Lower bounds from smaller clusters, for charges (−2, −3, +1, +4) of masses (5, 5, 3, 1) in a plane

Four point charges move in a continuous plane, with H = Σ pᵢ²/2mᵢ + Σᵢ<ⱼ qᵢqⱼ/rᵢⱼ and ħ = 1. Particles 1 to 4 have charges −2, −3, +1, +4 and masses 5, 5, 3, 1. E is the bottom of the spectrum, at zero total momentum. Labels such as 13 name groups of particles. Bound E by splitting H.

Bounds are rounded outwards (lower ones down, upper ones up). Gaps, and percentages of them, come from the printed numbers.

If H is split into pieces, E is at least the sum of their ground energies. An attraction −g/r with kinetic energy νk²/2, where the momentum k is conjugate to the separation, has the ground energy −2g²/ν. An isolated pair has ν = 1/mᵢ + 1/mⱼ:
attracting pairs | g | ν | energy alone
13 | 2 | 8/15 | −15
14 | 8 | 1.2 | −320/3
23 | 3 | 8/15 | −33.75
24 | 12 | 1.2 | −240

Drop the repulsions (12, 34) and divide each particle's kinetic energy equally among its attractions. Rounded down, the pairs get ν₁₃ = ν₂₃ = 4/15; ν₁₄ = ν₂₄ = 0.6, so E ≥ −2[4/(4/15) + 64/0.6 + 9/(4/15) + 144/0.6] ≥ −790.84. Better, particle 1 gives 0.02 to 13 and 0.98 to 14; 2 gives 0.05 to 23 and 0.95 to 24; 3 gives 0.4 to 13 and 0.6 to 23; 4 gives 0.36 to 14 and 0.64 to 24. Then ν₁₃ = 0.1373; ν₁₄ = 0.556; ν₂₃ = 0.21; ν₂₄ = 0.83, and E ≥ −2[4/0.1373 + 64/0.556 + 9/0.21 + 144/0.83] ≥ −721.19.

At zero total momentum p₁ can be eliminated, and any combination Σcₙpₙ with cⱼ − cᵢ = 1 (and c₁ = 0) is conjugate to the separation of i and j. A semidefinite program picks
k₁₃ = 0.31p₂ + p₃ + 0.24p₄, ν₁₃ = 0.234
k₁₄ = 0.52p₂ + 0.34p₃ + p₄, ν₁₄ = 0.776
k₂₃ = −0.26p₂ + 0.74p₃ − 0.13p₄, ν₂₃ = 0.339
k₂₄ = −0.37p₂ − 0.14p₃ + 0.63p₄, ν₂₄ = 1.013
To three decimals, Σνk² is 0.394p₂² + 0.529p₃² + 1.197p₄² + 0.394p₂·p₃ + 0.393p₂·p₄ + 0.396p₃·p₄, and twice the kinetic energy is 0.4p₂² + 0.533p₃² + 1.2p₄² + 0.4p₂·p₃ + 0.4p₂·p₄ + 0.4p₃·p₄. Unrounded, the latter minus the former is positive semidefinite. So E ≥ −2[4/0.234 + 64/0.776 + 9/0.339 + 144/1.013] ≥ −536.54.

A triple can also keep part of a repulsion. Each takes a positive part of the kinetic form, which fixes its three ν (rounded here, with their shares of the isolated values; the rest of each is spent in triples that lack that pair). Its energy is at least inf (hφ)/φ for its Hamiltonian h and any φ > 0 (Barta). Here log φ is a polynomial of 255 terms in compactified distances, and Bernstein expansions verify the infimum. With optimized shares:
134: potential −2/r₁₃ − 0.72/r₁₄ + 1/r₃₄, with ν₁₃ = 0.3709 (70%), ν₁₄ = 0.1016 (8.5%), ν₃₄ = 0.1138 (8.5%). Its pair 13 alone would have −21.57, and the triple is above −22.017.
234: potential −3/r₂₃ − 2.4/r₂₄ + 3/r₃₄, with ν₂₃ = 0.3640 (68%), ν₂₄ = 0.2195 (18%), ν₃₄ = 0.2152 (16%). Its pair 24 alone would have −52.48, and the triple is above −55.999.
124: potential −7.28/r₁₄ − 9.6/r₂₄ + 6/r₁₂, with ν₁₄ = 1.0502 (88%), ν₂₄ = 0.9794 (82%), ν₁₂ = 0.2063 (52%). Its pair 24 alone would have −188.2, and the triple is above −215.483.
No attraction goes to 123. So E ≥ −22.017 − 55.999 − 215.483 ≥ −293.50.

From above, 200 correlated Gaussians give E ≤ −278.05, in ball arithmetic. Relative to that energy:
pieces | E ≥ | gap | seconds
pairs, equal shares | −790.84 | 184% | –
pairs, tuned shares | −721.19 | 159% | –
pairs, mixed momenta | −536.54 | 93% | 0.04
triples | −293.50 | 5.6% | 160
Thus −293.50 ≤ E ≤ −278.05, from the row for triples. Triples close 94% of the gap that pairs leave.

The rest is uncertified. The triples' own trial energies add up to −290.73, so up to about 18% of their gap comes from bounding them, and the rest from the splitting. With the repulsions dropped, the best triples would give about −508. In the Gaussian state the repulsion is 90.6 (12) and 39.9 (34), or 50% of the pairs' gap of 258.49. Each triple's mean in that state exceeds its bound. The last column is the loss, relative to |E|, of the best splitting without that triple and its copies.
triple | mean | excess, over all copies | loss without it
134 | −17.517 | 4.500 | 1.9%
234 | −48.951 | 7.048 | 9.2%
124 | −211.590 | 3.893 | 54%

The relaxations' optimal ⟨1/r⟩, beside the Gaussian state's:
pairs | coupling | pairs' optimum | triples' optimum | Gaussians
12 | +6 | dropped | 15 | 15.1
13 | −2 | 34.2 | 19 | 12.9
14 | −8 | 41.2 | 22 | 20.8
23 | −3 | 35.4 | 17 | 11.9
24 | −12 | 47.4 | 37 | 38.3
34 | +4 | dropped | 9.7 | 9.98